E⊗e Jahn–Teller model with spin–orbit splitting and split frequencies: sixth level of a sector

A doublet (σz = ±1, σ₊ = σ₋† = |↑⟩⟨↓|) couples to the two circular components a and b of an untruncated vibration. In units of a's quantum,
H = a†a + 0.5b†b + 0.1σz + 0.6(aσ₊ + a†σ₋) + 0.6(b†σ₊ + bσ₋).
Enclose the sixth-lowest eigenvalue E among the states that H connects to |0,0,↓⟩ (no quanta in a, none in b).

Bounds are rounded outwards (lower ones down, upper ones up). Gaps come from the printed numbers.

aσ₊ annihilates |0,0,↓⟩, and b†σ₊ and a†σ₋ alternately generate |0,0,↓⟩, |0,1,↑⟩, |1,1,↓⟩, |1,2,↑⟩, |2,2,↓⟩, …. In this chain d(n) = ⟨n|H|n⟩ and β(n) = ⟨n−1|H|n⟩², counting sites from 0.
|j,j,↓⟩: d(2j) = j + 0.5j − 0.1 = 1.5j − 0.1, β(2j) = 0.36j.
|j,j+1,↑⟩: d(2j+1) = j + 0.5(j+1) + 0.1 = 1.5j + 0.6, β(2j+1) = 0.36(j+1).
Thus d = −0.1, 0.6, 1.4, 2.1, 2.9, 3.6, 4.4, 5.1, … and β = 0, 0.36, 0.36, 0.72, 0.72, 1.08, 1.08, 1.44, ….

For any weight q > 0, a link can lower the energy by at most qψ(n)² + (β/q)ψ(n−1)², by a completed square. So H ≥ diag R, with R(n) = d(n) − q(n) − β(n+1)/q(n+1) and q(0) = 0. For the tail, q(2j) = 0.4j and q(2j+1) = 0.4(j+1) give
R(2j) = 1.5j − 0.1 − 0.4j − 0.9 = 1.1j − 1,
R(2j+1) = 1.5j + 0.6 − 0.4(j+1) − 0.9 = 1.1j − 0.7.
Beyond site 12, R(n) ≥ R(13) = 5.9 ≥ x = 3.354, so there the pivots of H − x, eliminated inwards by p(n) = d(n) − x − β(n+1)/p(n+1), are at least q(n). From q(13) = 2.8, rounding down:
p(12): 5.546 − 2.52/2.8 → 4.646
p(11): 4.746 − 2.16/4.646 → 4.281
p(10): 4.046 − 2.16/4.281 → 3.541
p(9): 3.246 − 1.8/3.541 → 2.737
p(8): 2.546 − 1.8/2.737 → 1.888
p(7): 1.746 − 1.44/1.888 → 0.983
p(6): 1.046 − 1.44/0.983 → −0.419
p(5): 0.246 + 1.08/0.419 → 2.823
p(4): −0.454 − 1.08/2.823 → −0.837
p(3): −1.254 + 0.72/0.837 → −0.394
p(2): −1.954 + 0.72/0.394 → −0.127
p(1): −2.754 + 0.36/0.127 → 0.08
p(0): −3.454 − 0.36/0.08 → −7.954
With five negative pivots, Sylvester's law of inertia allows at most five levels below x, so E ≥ 3.354.

Cutting the chain after site 12 can only raise each level (Ritz). At x = 3.356, rounding up:
p(12): 5.544 → 5.544
p(11): 4.744 − 2.16/5.544 → 4.355
p(10): 4.044 − 2.16/4.355 → 3.549
p(9): 3.244 − 1.8/3.549 → 2.737
p(8): 2.544 − 1.8/2.737 → 1.887
p(7): 1.744 − 1.44/1.887 → 0.981
p(6): 1.044 − 1.44/0.981 → −0.423
p(5): 0.244 + 1.08/0.423 → 2.798
p(4): −0.456 − 1.08/2.798 → −0.841
p(3): −1.256 + 0.72/0.841 → −0.399
p(2): −1.956 + 0.72/0.399 → −0.151
p(1): −2.756 + 0.36/0.151 → −0.371
p(0): −3.456 + 0.36/0.371 → −2.485
Six are negative, so E < 3.356.

Likewise, with more digits and enough sites to converge, for levels 1 to 7:
level | uncoupled | lower | upper
1 | −0.1 | −0.5076 | −0.5075
2 | 0.6 | 0.4312 | 0.4313
3 | 1.4 | 1.1280 | 1.1281
4 | 2.1 | 1.8680 | 1.8681
5 | 2.9 | 2.6633 | 2.6634
6 | 3.6 | 3.3546 | 3.3547
7 | 4.4 | 4.1617 | 4.1618
Levels 5 and 6 stay at least 0.691 apart.

Levels 5 to 7 have the mean spacing D ≈ 0.749. Each row is a separate certificate, whose pivots keep more digits than the worked ones.
last site kept | lower (pivots) | upper (chain cut there) | gap/D | time
5 | 2.30 (tail) | 4.48 | 2.9 | 3 ms
6 | 2.60 (tail) | 3.87 | 1.7 | 3 ms
8 | 3.326 | 3.405 | 0.11 | 4 ms
10 | 3.3530 | 3.3562 | 0.0043 | 4 ms
13 | 3.3546834 | 3.3546857 | 3.1e-6 | 4 ms
15 | 3.3546848206 | 3.3546848273 | 8.9e-9 | 4 ms
(tail): set by the least R further out.

The uncertified eigenvector's largest weights are 25% on |3,4,↑⟩, 20% on |2,2,↓⟩ and 19% on |1,2,↑⟩, with ⟨a†a⟩ ≈ 2.43, ⟨b†b⟩ ≈ 2.92 and ⟨σz⟩ ≈ −0.015.